Glauber dynamics of a lattice gas on the two-leg ladder

Every site of the two-leg ladder (each site has 2 leg bonds and 1 rung bond) has a particle (●) or none (○). A configuration's weight has a factor 0 per leg bond with both ends occupied, 2 per rung bond with both ends occupied and 1/5 per particle. At rate 1 each site is redrawn given the rest. Bound the generator's least nonzero decay rate Δ, for all large periodic systems whose length is a multiple of 6 cells.

All bounds and ranges are rounded outwards (lower limits down, upper ones up). The percentage width comes from the printed bounds.

Dobrushin's bound. A one-site difference between two coupled copies heals at rate 1. It spreads to a neighbour no faster than its influence, the total variation by which it changes that neighbour's law. So Δ ≥ 1 − Σ influence. Throughout, outside neighbours are treated as independent, even if shared or adjacent, which only adds cases. A site's law, as one neighbour (the partner) changes, with one row for each value of its odds:
other neighbours | odds ●:○ without the partner | P(●) if the partner is ●, ○ | influence
leg bond:
leg ●, rung ● | 0:1 | 0, 0 | 0
leg ○, rung ● | 2:5 | 0, 2/7 | 2/7
leg ○, rung ○ | 1:5 | 0, 1/6 | 1/6
rung bond:
leg ●● | 0:1 | 0, 0 | 0
leg ○○ | 1:5 | 2/7, 1/6 | 5/42
Here 1 − (2·2/7 + 1·5/42) gives Δ ≥ 13/42.

Pairs. Minus the generator is a sum H of projectors hₓ = 1 − (conditional average over site x), which commute unless adjacent, so H² ≥ H + Σ{h,h′} over bonds. Also {h,h′} ≥ −c(h + h′), with c the two sites' maximal correlation given the rest. The largest distinct values:
bond | their odds without each other | joint weights | c²
leg | 2:5, 2:5 | [[0,2], [2,5]] | 4²/(2·7·2·7) = 4/49
rung | 1:5, 1:5 | [[2,5], [5,25]] | 25²/(7·30·7·30) = 25/1764
So the largest c on each bond equals the largest influence, and this gains nothing on Dobrushin.

The coefficient of h may depend on the other sites, which h leaves alone. An exact check shows {h,h′} + ah + a′h′ ≥ 0 with these a, listed by the site's odds without its partner, for partner ●, ○ (a dash where h vanishes):
leg bond: 2:5 → –, 0.29; 1:5 → –, 0.17
rung bond: 1:5 → −0.04, 0.2
Over its bonds, a site's a add up to 2·0.29 − 0.04 = 0.54 amid leg ○○, rung ●; 2·0.17 + 0.2 = 0.54 amid leg ○○, rung ○. The largest possible sum is 0.54, so Δ ≥ 0.46.

Clusters. A semidefinite program shares the products in H² among the bonds and the connected sets of k sites, so that each set's Σb{h,h′} + Σah is ≥ 0 for every boundary. Then Δ ≥ 1 − Σa, summed over the sets that contain a site.
k | shapes | boundary cases | Δ ≥ (each a constant) | Δ ≥ (each a depends on the neighbours) | unknowns in the latter | seconds
2 | 2 | 7 | 0.309 | 0.476 | 4 | 0.03
3 | 2 | 30 | 0.430 | 0.538 | 19 | 0.03
4 | 5 | 90 | 0.536 | 0.573 | 49 | 0.09
5 | 6 | 249 | 0.568 | 0.579 | 108 | 0.5
Without the positive products of non-neighbours, k = 5 gives 0.533.

Upper bound. Δ ≤ ⟨H²⟩/⟨H⟩ for any test function. Take Σεₓuₓ, with u = 1, 0 on ●, ○ and ε changing sign across leg bonds only. With dₓ = hₓuₓ, the ratio is 1 + 2Σ_bonds Re(ε*ε′)⟨dd′⟩/Σ_sites |ε|²⟨d²⟩. Each average lies between its extremes over all boundary conditions of a surrounding patch:
patch | ⟨d²⟩ | ⟨dd′⟩ leg | ⟨dd′⟩ rung | Δ ≤
6 sites (0.01 s) | 0.104 to 0.152 | 0.011 to 0.023 | −0.0181 to −0.0093 | 0.795
10 sites (0.01 s) | 0.104 to 0.112 | 0.0158 to 0.0183 | −0.0106 to −0.0093 | 0.635
14 sites (0.02 s) | 0.11 to 0.112 | 0.0165 to 0.017 | −0.0106 to −0.0103 | 0.614
20 sites (0.4 s) | 0.1107 to 0.1109 | 0.01679 to 0.01684 | −0.0104 to −0.01037 | 0.604
Per cell, the last is 1 + (−4·0.01679 − 2·0.01037)/(2·0.1109). So 0.579 ≤ Δ ≤ 0.604, a width of 4.1% of the upper bound.